Jaynes–Cummings–Hubbard model on the diamond lattice at filling 1

Each site of the infinite diamond lattice holds any number of photons a, and one two-level atom with lowering operator σ, so that n = a†a + σ†σ counts excitations. A site has 4 neighbours.
H = −Σ_⟨ij⟩ K_ij + Σ u_i, with K_ij = a_i†a_j + h.c. and u = −20σ†σ − 40(a†σ + σ†a).
Bound e, the lowest energy per site at mean density ⟨n⟩ = 1.

Bounds and percentage ranges are rounded outwards (lower ends down, upper ends up), and the tail's coefficients down. Gaps and other percentages come from the printed numbers.

Anderson's bound writes H as a sum of overlapping cluster Hamiltonians h, each at least its lowest level. A chemical potential handles the density: replacing u by v = u + 22n shifts e by 22. Each h conserves N = Σ n, so small N can be diagonalized (levels at or near the minimum are rounded down, to certified floors). For the tail of large N, h is bounded by a sum of one-site floors, since ±K_ij ≤ n_i + n_j, and a tangent to the lower polariton, −10 − √(100 + 1600n), gives u ≥ −5041/122 − (800/61)n.
A bond has h = −K₁₂ + ¼(v₁ + v₂). On |σ, σ⟩, |a, σ⟩, |a, a⟩, |aσ, 0⟩, |a², 0⟩ (symmetrized) it is [1, −10√2, 0, 0, 0; −10√2, 6, −10√2, −1, 0; 0, −10√2, 11, 0, −2; 0, −1, 0, 6, −10√2; 0, 0, −2, −10√2, 11]. For N = 0…4 the lowest levels are 0, −7.698, −14.7324, −14.613, −13.908. For whole n the floor is (149/122)n − 10.33 ≥ 1.2n − 10.33 on each end, so h ≥ 1.2N − 20.66, which is at least −14.66 from N = 5 on. So e ≥ −22 + 2 × (−14.7324) ≥ −51.465.

Trial states bound e from above. The best Gutzwiller product of one-site states that was found has n = 1. On-site energy −51.231 and hopping 0 give e ≤ −51.231. Products of clusters of 2 sites, holding 1/4 of the bonds, give −51.245. Those of 4 sites, holding 3/8 of the bonds, give −51.253. A pair gas starts from n = 1 everywhere, each site in its lowest state, with energy −51.231. Exciting a bond to the normalized first-order correction to its two sites costs Δ = 35.14, with matrix element τ = 1.016. Let ψ be the square root of a distribution that excites disjoint bonds with weight y² each, y = 0.029. As ψ ≥ 0 and no off-diagonal element of H is positive, other hops can be dropped, and a bond that is excited with probability w adds at most w(Δ − 2τ/y). The monomer–dimer recursion gives w ≥ 0.0008360. With 2 bonds per site that adds at most −0.058, so e ≤ −51.289.

In the table, a cluster's bonds first have equal weights within a class, each with its share of its ends. Then each u, n and bond gets its own weight. The chemical potential is optimized for every entry. Sectors up to the listed N are certified one by one, on symmetric states, which hold the lowest level by Perron–Frobenius. A star is all the bonds at one site. An asterisk means that the tail's floor is reached, so a higher N could do better. Gaps from the reweighted bounds to −51.289 are relative to T = 0.117, the size of the retained hopping energy in the pair gas.
clusters | sites | N ≤ | states in the largest sector | e ≥ (equal) | e ≥ (reweighted) | gap | seconds
bonds | 2 | 18 | 37 | −51.465 | −51.465 | 150% | 0.04
pairs of adjacent bonds | 3 | 12 | 301 | −51.390 | −51.364* | 64% | 0.6
stars | 5 | 26 | 31857 | −51.328 | −51.303* | 12% | 16
hexagons | 6 | 15 | 35836 | −51.350 | −51.350 | 52% | 3

For the stars, leaving the weights of n or of u unoptimized gives −51.319 or −51.328. With all weights free, also making equivalent sites agree on every P(n) up to n = 4 gives −51.301. Thus −51.301 ≤ e ≤ −51.289, and the Gutzwiller bound is too high by 49% to 60% of T.

With the hopping scaled by s, using reweighted pairs of adjacent bonds (the Gutzwiller bound stays at −51.231):
s | e ≥
1/4 | −51.240
1/2 | −51.264
3/4 | −51.305 (limited by the tail)
5/4 | −51.443 (limited by the tail)
3/2 | −51.543
2 | −51.812
As e is concave in s, the true hopping energy at s = 1 is at least (−51.543 + 51.289)/0.5 = −0.508 and at most (−51.289 + 51.24)/0.75 < −0.065.